Building a superpotential for a harmonic trap with a Gaussian plug in four dimensions, one function at a time

In the continuum in four dimensions, H = −½∇² + V(r) (ħ = 1, unit mass), with V(r) = r²/2 + 5e^(−0.5r²). Bound the lowest level E with ℓ = 0 and with ℓ = 2 by factorizing H. Errors are relative to the kinetic energy.

Bounds are rounded outwards (lower ones down, upper ones up). Errors come from the printed numbers, unless stated otherwise.

For ℓ = 0 and any φ(r), let A = d/dr − 3/(2r) + φ. On reduced radial functions H = ½A†A + L, where L = V + ½(φ′ + 3φ/r − φ²), so E ≥ inf L (Barta), as A†A ≥ 0. If the solution of Au = 0 has a finite norm and energy, it gives the upper bound ⟨L⟩. Maximizing inf L is a convex problem. Of 33 candidate terms, each step adds the one that does best and can be rounded and proved in interval arithmetic, with near ties going to the shorter formula. A few of the others, picked by rank, are compared with it, using unrounded and uncertified optima. The tables give each step's bounds, L at a few radii, and the time to round and prove the lower bound. Errors are measured from the middle of the node count's interval.

1. Alone, r leaves an error of 75%. Using r/√(25 + r²) instead would make it 1.1 times as large, and using r/(25 + r²) instead would make it 1.1 times as large. With φ = 0.5r, L = 1 + 0.375r² + 5e^(−0.5r²) ≥ 3.172, tightest at r ≈ 2.0. Here u = r^(3/2) exp(−0.25r²).
2. Adding r e^(−0.25r²) removes 83% of the error. That gain would be 69% as large with r/(1 + r²), under 1% with e^(−r) and under 1% with a constant. With φ = 0.9r − 1.1r e^(−0.25r²), L = 1.8 + 0.095r² − 2.2e^(−0.25r²) + 1.265r²e^(−0.25r²) + 5e^(−0.5r²) − 0.605r²e^(−0.5r²) ≥ 3.547, tightest at r ≈ 1.7. Here u = r^(3/2) exp(−0.45r² − 2.2e^(−0.25r²)).
3. Adding r e^(−r²) removes 70% of the error. That gain would be 75% as large with r/(25 + r²), under 1% with e^(−r) and under 1% with a constant. With φ = 0.895r − 1.07r e^(−0.25r²) − 0.52r e^(−r²), L = 1.79 + 0.0994875r² − 2.14e^(−0.25r²) + 1.22515r²e^(−0.25r²) + 5e^(−0.5r²) − 0.57245r²e^(−0.5r²) − 1.04e^(−r²) + 0.9854r²e^(−r²) − 0.5564r²e^(−1.25r²) − 0.1352r²e^(−2r²) ≥ 3.6, tightest at r ≈ 1.8.
4. Adding r e^(−0.5r) removes 72% of the error. That gain would be 96% as large with r/(25 + r²). With φ = 0.6r − 1.86r e^(−0.25r²) − 0.728r e^(−r²) + 1.6016r e^(−0.5r), φ′ = 0.6 + 0.93(r² − 2)e^(−0.25r²) + 0.728(2r² − 1)e^(−r²) + 0.8008(2 − r)e^(−0.5r) and L ≥ 3.6161, tightest at r ≈ 0.85, 1.7 and 2.7.

A validated node count gives 3.6225005 < E < 3.6225006, with a kinetic energy near 0.603.
step | lower | error | upper | error | L(0.6) | L(1.3) | L(1.9) | L(2.4) | L(3) | time
1 | 3.172 | 75% | 3.751 | 21% | 5.311 | 3.782 | 3.176 | 3.441 | 4.431 | 7 ms
2 | 3.547 | 13% | 3.6257 | 0.53% | 4.234 | 3.628 | 3.566 | 3.637 | 3.618 | 40 ms
3 | 3.6 | 3.7% | 3.622561 | 0.010% | 3.648 | 3.639 | 3.603 | 3.636 | 3.621 | 0.1 s
4 | 3.6161 | 1.1% | 3.62275 | 0.041% | 3.6396 | 3.6228 | 3.6177 | 3.6204 | 3.6443 | 0.2 s

Refitting without one term multiplies the final unrounded error by 4.2 (r), 27 (r e^(−0.25r²)), 10 (r e^(−r²)) and 3.4 (r e^(−0.5r)). At step 2 the dual optimum (uncertified), the lowest-energy distribution that these terms can't rule out, puts probabilities 0.909 and 0.091 at r ≈ 1.72 and 3.51. Its ⟨r⟩ ≈ 1.88 and ⟨V⟩ ≈ 2.94 compare with the true 1.89 and 3.02.

For ℓ = 2, L = V + ½(φ′ + 7φ/r − φ²).

1. Alone, r leaves an error of 18%. Using r/√(100 + r²) instead would make it 1.1 times as large, and using r/(100 + r²) instead would make it 1.1 times as large. With φ = 0.8r, L = 3.2 + 0.18r² + 5e^(−0.5r²) ≥ 4.5, tightest at r ≈ 2.3. Here u = r^(7/2) exp(−0.4r²).
2. Adding r e^(−0.25r²) removes 89% of the error. That gain would be 59% as large with r/(1 + r²). With φ = 0.95r − 0.7r e^(−0.25r²), L = 3.8 + 0.04875r² − 2.8e^(−0.25r²) + 0.84r²e^(−0.25r²) + 5e^(−0.5r²) − 0.245r²e^(−0.5r²) ≥ 4.745, tightest at r ≈ 2.0. Here u = r^(7/2) exp(−0.475r² − 1.4e^(−0.25r²)).
3. Adding r/(100 + r²) removes 47% of the error. That gain would be 99% as large with r e^(−0.01r²). With φ = −0.3r − 0.92r e^(−0.25r²) + 137.5r/(100 + r²), L = −1.2 + 0.455r² + 550/(100 + r²) + 41.25r²/(100 + r²) − 9590.625r²/(100 + r²)² − 3.68e^(−0.25r²) − 0.046r²e^(−0.25r²) + 126.5r²e^(−0.25r²)/(100 + r²) + 5e^(−0.5r²) − 0.4232r²e^(−0.5r²) ≥ 4.76, tightest at r ≈ 1.8 and 2.9.

A validated node count gives 4.776813 < E < 4.776814, with a kinetic energy near 1.56.
step | lower | error | upper | error | L(1) | L(1.7) | L(2.2) | L(2.7) | L(4) | time
1 | 4.5 | 18% | 4.818 | 2.6% | 6.41 | 4.90 | 4.52 | 4.64 | 6.08 | 10 ms
2 | 4.745 | 2.0% | 4.77765 | 0.054% | 5.206 | 4.772 | 4.753 | 4.777 | 4.775 | 40 ms
3 | 4.76 | 1.1% | u ∉ L² | – | 5.018 | 4.765 | 4.770 | 4.763 | 5.345 | 90 ms

At step 3 the dual optimum (uncertified), the lowest-energy distribution that these terms can't rule out, puts probabilities 0.61 and 0.39 at r ≈ 1.85 and 2.84. Its ⟨r⟩ ≈ 2.24 and ⟨V⟩ ≈ 3.20 compare with the true 2.23 and 3.21.

These factorizations alone put the excitation energy between 1.137 and 1.162.